Is there a gap in a qutrit chain with the move 10 ↔ 22?

Each site of an infinite chain has the states |0⟩, |1⟩, |2⟩, and H = Σhᵢ, where hᵢ acts on 2 consecutive sites as P₁ + 2P₂, with orthogonal projectors on
P₁: 3|10⟩ − |22⟩
P₂: the span of |11⟩, |12⟩
Bound Δ, the infimum of the positive spectrum over all finite defects and domain walls between zero-energy states.

All bounds are rounded outwards (lower ones down, upper ones up). The percentage width comes from the printed bounds.

The moves conserve the count 2N(1) + N(2). Up to period 3, the repeating patterns on which no term acts are 0, 02 and 002.

Upper bounds. H maps a finite defect in such patterns only to other shapes and positions of it, and any positive level among these is at least Δ. A search of thousands of defects for low levels gave these examples:
- …000 21 000…, …000 222 000… and …000 102 000… form a closed class, which stays in place. On it 10H = [[9,−3,0], [−3,2,−3], [0,−3,9]]. Here there is 1 zero mode, and the next level is 9/10.
- …000 101 000…, …000 221 000…, …000 1022 000…, …000 2222 000… and …000 2102 000… form a closed class, which stays in place. On it 10H = [[18,−3,−3,0,0], [−3,10,0,−3,0], [−3,0,10,−3,0], [0,−3,−3,3,−3], [0,0,0,−3,9]]. Here there is 1 zero mode, and the next level is at most 0.8650, a root of 500x³ − 2000x² + 2490x − 981.
- …000 1010101 000… belongs to a closed class of 34 shapes, which stays in place. Here there is 1 zero mode, and the next level is at most 0.8298.
- …000 10101021 000… reaches 55 shapes. Keeping 3, 10, 40, 55 of them, always adding the narrowest neighbour (widths up to 8, 8, 9, 9), and minimizing ⟨H²⟩/⟨H⟩, which ignores zero modes, gives Δ ≤ 2.75, 1.40, 0.936, 0.828.

On 3 sites, h₁+h₂ splits the strings on which it acts into connected classes:
010 022 (and 2 more with this spectrum): [[9,−3], [−3,1]]/10, eigenvalues 0, 1
011 (and 5 more with this spectrum): 2
102 210 222: [[9,0,−3], [0,9,−3], [−3,−3,2]]/10, eigenvalues 0, 9/10, 11/10
110 122: [[29,−3], [−3,21]]/10, eigenvalues 2, 3
111 (and 1 more with this spectrum): 4

A short certificate, checked exactly, is M = {h₁,h₂} + ΣᵢΣ_P aᵢ(P) g(P) Pᵢ ≥ 0, where h = Σg(P) P:
projector | g | a₁, a₂ | g − Σa
P₁ | 1 | 1/10, 1/10 | 4/5
P₂ | 2 | 1/2, 7/10 | 4/5
The anticommutators have total weight 1 at distance 1, as in H², and farther terms commute and have products ≥ 0. So the translates of M add up to at most H² − (4/5)H, and Δ ≥ 4/5. On each class of connected states on which a term acts, M is
010 022 (and 2 more with this spectrum): [[9,−3], [−3,1]]/100, eigenvalues 0, 1/10
011 (and 3 more with this spectrum): 7/5
102 210 222: [[9,9,−6], [9,9,−6], [−6,−6,4]]/100, eigenvalues 0 (×2), 11/50
110 122: [[469,−123], [−123,141]]/100, eigenvalues 1, 51/10
111 (and 1 more with this spectrum): 52/5
120 (and 1 more with this spectrum): 1

Lower bounds. Let εₘ be the least nonzero level of m consecutive terms with open ends. Terms more than 1 apart commute, so their products are ≥ 0, and ‖h‖ ≤ 2. Squaring the block and adding its translates, as Knabe did, then gives Δ ≥ (mεₘ − 2)/(m − 1). Gosset and Mozgunov's weights j(m + 1 − j) on the terms give (ε₇ − 1/6) at m = 7. More flexibly, a semidefinite program makes Σᵢⱼhᵢhⱼ/(m − |i − j|) − γΣhᵢ/m + Y⊗1 − 1⊗Y ≥ 0 on the block, where Y acts on the excited states of m − 1 terms, within each class of strings that they connect. Over all translates Y cancels and only distant products are missing, so H² ≥ γH and Δ ≥ γ.
m | largest matrix | εₘ ≥ | in the class of | Knabe | Gosset–Mozgunov | unknowns in Y | γ | seconds
2 | 3 | 9/10 | 102 | none | none | 3 | 0.799 | 0.04
3 | 5 | 0.8649 | 1010 | 0.297 | 0.367 | 17 | 0.816 | 0.1
4 | 8 | 0.8484 | 10102 | 0.464 | 0.533 | 76 | 0.816 | 0.5
5 | 13 | 0.8392 | 101010 | 0.549 | 0.605 | 308 | 0.816 | 1
6 | 21 | 0.8335 | 1010102 | 0.6002 | 0.642 | 1191 | 0.816 | 4
7 | 34 | 0.8297 | 10101010 | 0.634 | 0.663 | – | not run | 0.5

What mattered at m = 6. Each version of that inequality is limited by a worst block state (uncertified), whose products at distance 0, 1, … add up to about the best γ, in units of its energy. With Y = 0 it has 6, 18, 26, 26, 18, 6% of its energy on successive terms, whereas Y forces equal shares.
version | % of its energy in the leading parts of h | products by distance | γ
Y = 0 | P₁: 100 | 1.000, −0.201, 0.001, ≈0, ≈0, ≈0 | 0.800
no products beyond distance 1 | P₁: 100 | 1.000, −0.191 | 0.809
full | P₁: 100 | 1.000, −0.184, 0.001, ≈0, ≈0, ≈0 | 0.816

So 0.816 ≤ Δ ≤ 0.828, a width of 1.4% of the upper bound.